The curvature of the energy in N for hard-core bosons on an open chain of four sites

The bonds ⟨ij⟩ are 1–2, 2–3, 3–4. N bosons, at most one to a site, have H = Σ [V nᵢnⱼ − t(bᵢ†bⱼ + bⱼ†bᵢ)]. With E(N) the lowest eigenvalue, is G = E(N + 1) + E(N − 1) − 2E(N) positive?
  (a) N = 2; t = 1 on 2–3 and 3 elsewhere; V = 2 on 2–3 and 4 elsewhere
  (b) N = 2; t = 1; V = 2
  (c) N = 2; t = 1; V = −4

Bounds are rounded outwards (lower ones down, upper ones up). Percentages come from the rounded numbers as printed.

(a) Take N = 1. No off-diagonal element is positive, so by Perron–Frobenius some ground state is nonnegative and has every symmetry. Up to the site permutation (1 4)(2 3), the amplitudes (with their weights) are ψ₁ on 1000 (2), ψ₂ on 0100 (2). The weight w counts the configurations that share an amplitude. H is symmetric for the squared norm Σ wψ², and ⟨H⟩ = Σ wψ(Hψ)/Σ wψ². On the amplitudes, H acts as
  (Hψ)₁ = −3ψ₂
  (Hψ)₂ = −3ψ₁ − ψ₂
For any positive ψ, the lowest level is a weighted average of the entry-by-entry ratios Hψ/ψ, as the overlap of ψ with that nonnegative ground state shows. So the least ratio is a lower bound (Barta), while ⟨H⟩ is an upper bound. ψ = (11, 13) gives Hψ = (−39, −46), with ratios of about −3.55, −3.54. The least gives E(1) ≥ −39/11 ≥ −3.5455, and ⟨H⟩ = (−858 − 1196)/(242 + 338) = −1027/290 ≤ −3.5413.

Take N = 2. The amplitudes (with their weights) are ψ₁ on 1100 (2), ψ₂ on 1010 (2), ψ₃ on 1001 (1), ψ₄ on 0110 (1). Now
  (Hψ)₁ = 4ψ₁ − ψ₂
  (Hψ)₂ = −ψ₁ − 3ψ₃ − 3ψ₄
  (Hψ)₃ = −6ψ₂
  (Hψ)₄ = −6ψ₂ + 2ψ₄
ψ = (4, 33, 35, 26) gives Hψ = (−17, −187, −198, −146), with ratios of about −4.25, −5.67, −5.66, −5.62. The least gives E(2) ≥ −17/3 ≥ −5.6667, and ⟨H⟩ = (−136 − 12342 − 6930 − 3796)/(32 + 2178 + 1225 + 676) ≤ −5.6443.

Take N = 3. The amplitudes (with their weights) are ψ₁ on 1110 (2), ψ₂ on 1101 (2). Now
  (Hψ)₁ = 6ψ₁ − 3ψ₂
  (Hψ)₂ = −3ψ₁ + 3ψ₂
ψ = (13, 21) gives Hψ = (15, 24), with ratios of about 1.15, 1.14. The least gives E(3) ≥ 8/7 ≥ 1.1428, and ⟨H⟩ = (390 + 1008)/(338 + 882) = 699/610 ≤ 1.1460.

Hence G ≥ 1.1428 − 3.5455 − 2·(−5.6443) = 8.8859 and G ≤ 1.146 − 3.5413 − 2·(−5.6667) = 8.9381, a range of 0.59% of the uncertified numerical value 8.896. So G > 0, and at any chemical potential μ strictly between −2.0988 and 6.7871, E − μN is lower at N = 2 than at 1 or 3.

(b) Take N = 1. Up to the site permutation (1 4)(2 3), the amplitudes (with their weights) are ψ₁ on 1000 (2), ψ₂ on 0100 (2). Now
  (Hψ)₁ = −ψ₂
  (Hψ)₂ = −ψ₁ − ψ₂
ψ = (13, 21) gives Hψ = (−21, −34), with ratios of about −1.62, −1.62. The least gives E(1) ≥ −34/21 ≥ −1.6191, and ⟨H⟩ = (−546 − 1428)/(338 + 882) = −987/610 ≤ −1.6180.

Take N = 2. The amplitudes (with their weights) are ψ₁ on 1100 (2), ψ₂ on 1010 (2), ψ₃ on 1001 (1), ψ₄ on 0110 (1). Now
  (Hψ)₁ = 2ψ₁ − ψ₂
  (Hψ)₂ = −ψ₁ − ψ₃ − ψ₄
  (Hψ)₃ = −2ψ₂
  (Hψ)₄ = −2ψ₂ + 2ψ₄
ψ = (7, 27, 29, 14) gives Hψ = (−13, −50, −54, −26), with ratios of about −1.86, −1.85, −1.86, −1.86. The least gives E(2) ≥ −54/29 ≥ −1.8621, and ⟨H⟩ = (−182 − 2700 − 1566 − 364)/(98 + 1458 + 841 + 196) = −4812/2593 ≤ −1.8557.

Take N = 3. The amplitudes (with their weights) are ψ₁ on 1110 (2), ψ₂ on 1101 (2). Now
  (Hψ)₁ = 4ψ₁ − ψ₂
  (Hψ)₂ = −ψ₁ + ψ₂
ψ = (10, 33) gives Hψ = (7, 23), with ratios of about 0.7, 0.70. The least gives E(3) ≥ 23/33 ≥ 0.6969, and ⟨H⟩ = (140 + 1518)/(200 + 2178) = 829/1189 ≤ 0.6973.

Hence G ≥ 0.6969 − 1.6191 − 2·(−1.8557) = 2.7892 and G ≤ 0.6973 − 1.618 − 2·(−1.8621) = 2.8035, a range of 0.51% of the numerical value 2.791. So G > 0, and at any chemical potential μ strictly between −0.2366 and 2.5526, E − μN is lower at N = 2 than at 1 or 3.

(c) Take N = 1. Up to the site permutation (1 4)(2 3), the amplitudes (with their weights) are ψ₁ on 1000 (2), ψ₂ on 0100 (2). Now
  (Hψ)₁ = −ψ₂
  (Hψ)₂ = −ψ₁ − ψ₂
ψ = (13, 21) gives Hψ = (−21, −34), with ratios of about −1.62, −1.62. The least gives E(1) ≥ −34/21 ≥ −1.6191, and ⟨H⟩ = (−546 − 1428)/(338 + 882) = −987/610 ≤ −1.6180.

Take N = 2. The amplitudes (with their weights) are ψ₁ on 1100 (2), ψ₂ on 1010 (2), ψ₃ on 1001 (1), ψ₄ on 0110 (1). Now
  (Hψ)₁ = −4ψ₁ − ψ₂
  (Hψ)₂ = −ψ₁ − ψ₃ − ψ₄
  (Hψ)₃ = −2ψ₂
  (Hψ)₄ = −2ψ₂ − 4ψ₄
ψ = (10, 7, 3, 20) gives Hψ = (−47, −33, −14, −94), with ratios of about −4.7, −4.71, −4.67, −4.7. The least gives E(2) ≥ −33/7 ≥ −4.7143, and ⟨H⟩ = (−940 − 462 − 42 − 1880)/(200 + 98 + 9 + 400) = −3324/707 ≤ −4.7015.

Take N = 3. The amplitudes (with their weights) are ψ₁ on 1110 (2), ψ₂ on 1101 (2). Now
  (Hψ)₁ = −8ψ₁ − ψ₂
  (Hψ)₂ = −ψ₁ − 5ψ₂
ψ = (33, 10) gives Hψ = (−274, −83), with ratios of about −8.30, −8.3. The least gives E(3) ≥ −274/33 ≥ −8.3031, and ⟨H⟩ = (−18084 − 1660)/(2178 + 200) = −9872/1189 ≤ −8.3027.

Hence G ≥ −8.3031 − 1.6191 − 2·(−4.7015) = −0.5192 and G ≤ −8.3027 − 1.618 − 2·(−4.7143) = −0.4921, a range of 5.2% of the numerical value −0.518. So G < 0, and N = 2 minimizes E − μN at no chemical potential μ.